Ground-space overlaps and the gap of a qubit chain with a matrix-product ground state

On an infinite chain with the states |0⟩, |1⟩, Ω has amplitudes ⋯A(s₁)A(s₂)⋯, where
A(0) = [[1,2], [1,1]]
A(1) = [[1,−2], [−1,3]]
In H = Σhᵢ, each h projects 3 adjacent sites on the kernel of their density matrix in Ω. Bound the bulk gap Δ.

All bounds are rounded outwards (lower ones down, upper ones up). Percentages come from the printed bounds.

The entries of A(s₁)A(s₂)A(s₃) give the 3-site states that occur in Ω:
(1,1): 7|000⟩ − |001⟩ + 3|010⟩ − 5|011⟩ − |100⟩ − |101⟩ − 5|110⟩ + 11|111⟩
(1,2): 10|000⟩ + 6|001⟩ + 2|010⟩ + 14|011⟩ − 2|100⟩ + 2|101⟩ − 2|110⟩ − 30|111⟩
(2,1): 5|000⟩ − |001⟩ + |010⟩ − |011⟩ + 3|100⟩ + |101⟩ + 7|110⟩ − 15|111⟩
(2,2): 7|000⟩ + 5|001⟩ + |010⟩ + 3|011⟩ + 5|100⟩ − |101⟩ + 3|110⟩ + 41|111⟩
They span 4 of 8 dimensions. Products of length 2 span all 2×2 matrices and 3 sites have exactly 4 zero-energy states. So on any longer stretch those differ only by their end indices, and Ω is the infinite chain's only one.

Lower bounds. Let εₘ be the least nonzero level of m consecutive terms with open ends. Terms more than 2 apart commute, so their products are ≥ 0, and ‖h‖ ≤ 1. Squaring the block and adding its translates, as Knabe did, then gives Δ ≥ (mεₘ − 2²)/(m − 2), which no length below makes positive. A semidefinite program also finds a γ for which H² − γH splits into positive m-term pieces and positive distant products, so Δ ≥ γ.
m | largest matrix | εₘ ≥ | unknowns in the program | γ | seconds
3 | 32 | 0.1535 | 78 | fails (≈ −0.012) | 0.02
4 | 64 | 0.0928 | 406 | 0.0350 | 0.1
5 | 128 | 0.0707 | 1830 | 0.0676 | 2
6 | 256 | 0.0643 | 7750 | 0.0942 | 86
7 | 512 | 0.0650 | – | not run | 0.2
8 | 1024 | 0.0693 | – | not run | 2

The transfer map E(X) = ΣA(s)XA(s)ᵀ is [[2,0,0,8], [0,4,4,−4], [0,4,4,−4], [2,−2,−2,10]] on X₁₁,X₁₂,X₂₁,X₂₂. From x²(x − 6)(x − 14) = 0 its top eigenvalue is λ = 14, with left eigenvector L = [[1,−2], [−2,6]] and right R = [[2,−2], [−2,3]]. The next in modulus is 6, so the correlation length is 1.18.

Inner products of n-site ground states are entries of Eⁿ:
E²: [[20,−16,−16,96], [−8,40,40,−72], [−8,40,40,−72], [24,−36,−36,132]]
E³: [[232,−320,−320,1248], [−160,464,464,−1104], [−160,464,464,−1104], [312,−552,−552,1800]]
E⁴: [[2960,−5056,−5056,16896], [−2528,5920,5920,−16032], [−2528,5920,5920,−16032], [4224,−8016,−8016,24912]]
They fix δ = ‖G_XY G_YZ − G_XYZ‖, where G projects on the zero-energy states of adjacent stretches X, Y, Z. Following Fannes, Nachtergaele and Werner, cover the chain by blocks XY of m terms, s = |X| = |Z| sites apart. Each is at least εₘ(1 − G), and those projectors add up to an operator with gap at least 1 − 2δ. Averaging over the s placements gives Δ ≥ (s/m)εₘ(1 − 2δ):
3+2+3 sites: δ ≤ 0.785, no bound
3+3+3 sites: δ ≤ 0.545, no bound
4+3+4 sites: δ ≤ 0.409, Δ ≥ (4/5)·0.0707·0.182 ≥ 0.0102
4+4+4 sites: δ ≤ 0.21, Δ ≥ (4/6)·0.0643·0.58 ≥ 0.0248
5+4+5 sites: δ ≤ 0.142, Δ ≥ (5/7)·0.0650·0.716 ≥ 0.0332
5+5+5 sites: δ ≤ 0.063, Δ ≥ (5/8)·0.0693·0.874 ≥ 0.0378
Nachtergaele's martingale method instead sorts an excitation by the leftmost site Z at which it leaves the ground space. If YZ has n sites and m terms, X is infinite and δ√n < 1, then Δ ≥ εₘ(1 − δ√n)²/m:
∞+4+1 sites: δ ≤ 0.183, δ√5 ≤ 0.41, Δ ≥ 0.1535·0.59²/3 ≥ 0.0178
∞+5+1 sites: δ ≤ 0.0995, δ√6 ≤ 0.244, Δ ≥ 0.0928·0.756²/4 ≥ 0.0132
∞+6+1 sites: δ ≤ 0.05, δ√7 ≤ 0.133, Δ ≥ 0.0707·0.867²/5 ≥ 0.0106
∞+7+1 sites: δ ≤ 0.0235, δ√8 ≤ 0.067, Δ ≥ 0.0643·0.933²/6 ≥ 0.00932
∞+8+1 sites: δ ≤ 0.0105, δ√9 ≤ 0.032, Δ ≥ 0.0650·0.968²/7 ≥ 0.00870
∞+9+1 sites: δ ≤ 0.00459, δ√10 ≤ 0.015, Δ ≥ 0.0693·0.985²/8 ≥ 0.00840

One site has density matrix [[1,−4], [−4,97]]/98. A single mode Σₓe^(ikx)(Oₓ − ⟨O⟩)Ω is orthogonal to Ω, so Δ is at most its energy f/S, where f and S are the Fourier sums over all x of ⟨O₀†HOₓ⟩ and of the connected Cₓ = ⟨O₀†Oₓ⟩. Cₓ and S come from unrounded values. Leaving out each O that repeats a bound:
O | ⟨O⟩ | C₀, C₁, C₂ | f | k | S | Δ ≤
|0⟩⟨0| | 1/98 | 97/9604, 12/2401, 4/2401 | 0.01404 + 0.009237 cos k − 0.0005636 cos 2k | 0 | 249/9604 | 0.877
|0⟩⟨1| | −2/49 | 0.988, 5/9604, 25/9604 | 1.456 − 0.1397 cos k + 0.008992 cos 2k | 0 | 0.9983 | 1.33
|1⟩⟨0| | −2/49 | 41/4802, 5/9604, 25/9604 | 0.01233 − 0.003959 cos k + 0.004455 cos 2k | 0 | 0.01869 | 0.687
Optimizing a plane wave of one tensor that replaces the A's on 1, 2, 3, 4, 5, 6 sites (4, 8, 16, 32, 64, 128 parameters, 0.08 s) gives Δ ≤ 0.245, 0.236, 0.230, 0.226, 0.223, 0.222 at k = 0.

So 0.0942 ≤ Δ ≤ 0.222, a width of 58% of the upper bound. Overlapping blocks reach 17% of the upper bound, and the martingale method 8.0%.